Thermal correlation of the spin-½ XXZ model on the dual bow-tie lattice at T = 12

The infinite dual bow-tie lattice has sites A, B and C in each cell (x,y). The bonds are A–B, A–B(1,0), A–C(0,−1), B–C, B–C(−1,0) and their translates, where a bare letter means cell 0. Each site has Pauli matrices X, Y, Z, and H is the sum of −XᵢXⱼ − YᵢYⱼ + 2 ZᵢZⱼ over bonds. Bound ⟨Z₁Z₂⟩, where spin 1 is on A and spin 2 is on B, in any equilibrium state at temperature T = 12 that has all of H's symmetries.

Bounds are rounded outwards (lower ones down, upper ones up), unless marked "about". Gaps come from the printed numbers.

In equilibrium no local operator a can lower the free energy, which gives the energy–entropy balance ⟨a†[H,a]⟩/T ≥ ⟨a†a⟩ ln(⟨a†a⟩/⟨aa†⟩). The right side is convex, and so at least its tangent (1 + t)⟨a†a⟩ − c⟨aa†⟩ whenever c ≥ eᵗ.

Number the nearby sites 3 = B(1,0), 4 = C(0,−1), 5 = A(−1,0), 6 = C, 7 = C(−1,0). Then [H, X₁] = 2iZ₁Y₂ + 4iY₁Z₂ + 2iZ₁Y₃ + 4iY₁Z₃ + 2iZ₁Y₄ + 4iY₁Z₄ and [H, Z₁] = 2iY₁X₂ − 2iX₁Y₂ + 2iY₁X₃ − 2iX₁Y₃ + 2iY₁X₄ − 2iX₁Y₄, and so on. Symmetry, with complex conjugation, reduces the averages needed below to m₁ = ⟨Z₁Z₂⟩, m₂ = ⟨X₁X₂⟩, m₃ = ⟨X₁X₄⟩, m₄ = ⟨Z₁Z₄⟩, m₅ = ⟨Z₂Z₃⟩, m₆ = ⟨Z₂Z₄⟩, m₇ = ⟨X₁X₅⟩, m₈ = ⟨X₁X₆⟩, m₉ = ⟨X₁X₇⟩, m₁₀ = ⟨Z₁Z₅⟩, m₁₁ = ⟨Z₁Z₆⟩, m₁₂ = ⟨Z₁Z₇⟩, m₁₃ = ⟨X₂X₃⟩ and m₁₄ = ⟨X₂X₄⟩. Each inequality is scaled to whole numbers.

For a lower bound:
a = X₁ + iY₁Z₂ has ⟨a†a⟩ = 2 − 2m₁, ⟨aa†⟩ = 2 + 2m₁ and ⟨a†[H,a]⟩ = 8 − 16m₁ + 24m₂ + 4m₃ − 8m₄ + 8m₅ + 8m₆, and with t = 3/2, c = 9/2 gives 14 + 38m₁ + 6m₂ + m₃ − 2m₄ + 2m₅ + 2m₆ ≥ 0.
a = X₂ + X₁ + iY₁Z₂ + iZ₁Y₂ has ⟨a†a⟩ = 4 − 4m₁ + 8m₂, ⟨aa†⟩ = 4 + 4m₁ and ⟨a†[H,a]⟩ = 24 − 56m₁ + 80m₂ + 8m₃ − 8m₄ + 8m₅ + 8m₆ + 8m₇ + 8m₈ + 8m₉ + 8m₁₀ + 8m₁₁ + 8m₁₂ + 8m₁₃ + 8m₁₄, and with t = 3/2, c = 9/2 gives 15 + 35m₁ − 20m₂ + m₃ − m₄ + m₅ + m₆ + m₇ + m₈ + m₉ + m₁₀ + m₁₁ + m₁₂ + m₁₃ + m₁₄ ≥ 0.
Added with weights 7, 2, these make 128 + 336m₁ + 2m₂ + 9m₃ − 16m₄ + 16m₅ + 16m₆ + 2m₇ + 2m₈ + 2m₉ + 2m₁₀ + 2m₁₁ + 2m₁₂ + 2m₁₃ + 2m₁₄ ≥ 0. As no m exceeds 1 in size, m₁ ≥ −29/48, about −0.604.

For an upper bound:
a = X₂ has ⟨a†a⟩ = 1, ⟨aa†⟩ = 1 and ⟨a†[H,a]⟩ = −16m₁ + 8m₂, and with t = 0, c = 1 gives −2m₁ + m₂ ≥ 0.
a = X₁X₂ + Y₁Y₂ has ⟨a†a⟩ = 2 − 2m₁, ⟨aa†⟩ = 2 − 2m₁ and ⟨a†[H,a]⟩ = −32m₁ + 16m₂ + 4m₃ − 8m₄ + 8m₅ + 8m₆ + 8m₁₀ + 8m₁₁ + 8m₁₂, and with t = 0, c = 1 gives −8m₁ + 4m₂ + m₃ − 2m₄ + 2m₅ + 2m₆ + 2m₁₀ + 2m₁₁ + 2m₁₂ ≥ 0.
a = X₂ − X₁ + iY₁Z₂ − iZ₁Y₂ has ⟨a†a⟩ = 4 + 4m₁, ⟨aa†⟩ = 4 − 4m₁ − 8m₂ and ⟨a†[H,a]⟩ = −8 − 40m₁ + 32m₂ + 8m₃ − 8m₄ − 8m₅ − 8m₆ − 8m₁₀ − 8m₁₁ − 8m₁₂, and with t = 1/2, c = 5/3 gives −24m₁ − 16m₂ + m₃ − m₄ − m₅ − m₆ − m₁₀ − m₁₁ − m₁₂ ≥ 0.
Added with weights 27, 1, 2, these make −110m₁ − m₂ + 3m₃ − 4m₄ ≥ 0. As no m exceeds 1 in size, m₁ ≤ 4/55, about 0.073.

Imposing this for every a on k connected sites, at 12 equally spaced t up to ±1.1, with stationarity and positive density matrices on k + 1 sites, is a semidefinite program. Gaps are relative to the size of a 14-site cluster's uncertified −0.17.
k | shapes of k sites | unknown averages | m₁ ≥ | m₁ ≤ | gap | time
1 | 2 | 4 | −1.000 | 0.203 | 708% | 0.1 s
2 | 2 | 14 | −0.450 | −0.042 | 240% | 0.2 s
3 | 5 | 125 | −0.312 | −0.085 | 134% | 5 s

At k = 3, the range is [−0.994, 1.000] without the balance inequalities, [−0.963, −0.082] with only the negative t, [−0.312, −0.079] with only the positive t, and [−0.316, −0.083] with four t up to ±0.9. Leaving out stationarity changes neither end by as much as 0.001. At other temperatures, with the t spaced to suit, it is [−0.049, −0.036] at T = 48, [−0.116, −0.062] at T = 24, [−0.717, −0.072] at T = 6 and [−0.965, −0.013] at T = 3.